Inner projections for two particles on a sphere, with Rydberg-dressed repulsion

Two spin-½ fermions on the surface of a sphere in ℝ³ have H = −½(∇₁² + ∇₂²) + V, with V = 20/(1 + r⁶) along the chord r, for unit radius. E is the lowest level of symmetry ¹Fᵉ, whose states are functions of r times (ζ₁z₂ − ζ₂z₁)(ζ₁² − ζ₂²), with ζ = x + iy.

Bounds are rounded outwards (lower ones down, upper ones up). Gaps come from the printed numbers.

Write the state as f(r) times the free state with orbital momenta 1 and 3. On f, H = 7 + K + V, and means ⟨…⟩ have the weight r⁵(4 − r²)² on [0, 2]. Here Krᵏ = ¼k(k + 10) rᵏ − k(k + 4) rᵏ⁻², so Kr² = −12 + 6r² and Kr³ = −21r + (39/4)r³. Its levels are 0, 6, 14, … ⟨Krᵏ⟩ = 0 and ⟨r⟩ = 320/231 give ⟨r²⟩ = 2, ⟨r³⟩ = 1280/429, ⟨r⁴⟩ = 32/7, ⟨r⁵⟩ = 1024/143, ⟨r⁶⟩ = 80/7, ⟨r⁷⟩ = 4096/221, ⟨r⁸⟩ = 640/21, ⟨r⁹⟩ = 16384/323, ⟨r¹⁰⟩ = 256/3, ⟨r¹¹⟩ = 327680/2261 and ⟨r¹²⟩ = 8192/33.

Schwarz's inequality gives V ≥ |g⟩⟨g|/⟨g²/V⟩ for any g. Choosing g = (K − ε)f makes this weaker repulsion solvable: it lifts as many of K's levels above ε as the quadratic form G = ⟨fg⟩ + ⟨g²/V⟩ has negative directions. Try f = 1, with Kf = 0 and 1/V = (1 + r⁶)/20:
⟨(1 + r⁶)f²⟩ = ⟨1 + r⁶⟩ = 1 + 80/7 = 87/7.
So G = (87/140)ε² − ε, negative from 0 to 1.609. Hence E − 7 ≥ 1.609.

At ε = 2.555, one level must be lifted:
f = 1 − 5.1r² + 0.93r³
g = 58.645 − 19.53r − 17.5695r² + 6.69135r³
⟨fg⟩ ≈ ⟨58.645 − 19.53r − 316.659r² + 160.8342r³ + 71.44155r⁴ − 50.46552r⁵ + 6.2229555r⁶⟩ ≈ −85.5153
⟨g²/V⟩ ≈ ⟨171.9618 − 114.53369r − 83.965288r² + 73.554656r³ + 2.36616r⁴ − 11.756367r⁵ + 174.20051r⁶ − 114.53369r⁷ − 83.965288r⁸ + 73.554656r⁹ + 2.36616r¹⁰ − 11.756367r¹¹ + 2.2387082r¹²⟩ ≈ 85.4851.
G ≈ −0.0302 < 0, so E − 7 ≥ 2.555. Bazley's projection on 1, 2, 4, 8 and 16 of K's eigenfunctions gives 1.609, 2.512, 2.5639, 2.573579 and 2.573660313.

Building f from the first n of 1, r², r³, …, with Rayleigh–Ritz in the same, encloses E − 7. Gaps are relative to V's shift of this level, about 2.57.
n | lower | upper | gap | time
2 | 2.512 | 2.581 | 2.7% | 9 ms
3 | 2.555 | 2.580 | 0.97% | 10 ms
4 | 2.5675 | 2.5742 | 0.26% | 10 ms
6 | 2.57298 | 2.57371 | 0.028% | 20 ms
8 | 2.573586 | 2.573665 | 0.0031% | 40 ms
12 | 2.57365950 | 2.57366035 | 3.3×10⁻⁵% | 80 ms
16 | 2.5736603113 | 2.5736603201 | 3.4×10⁻⁷% | 0.14 s
So, with Bazley's lower bound, 9.573660313 ≤ E ≤ 9.5736603201.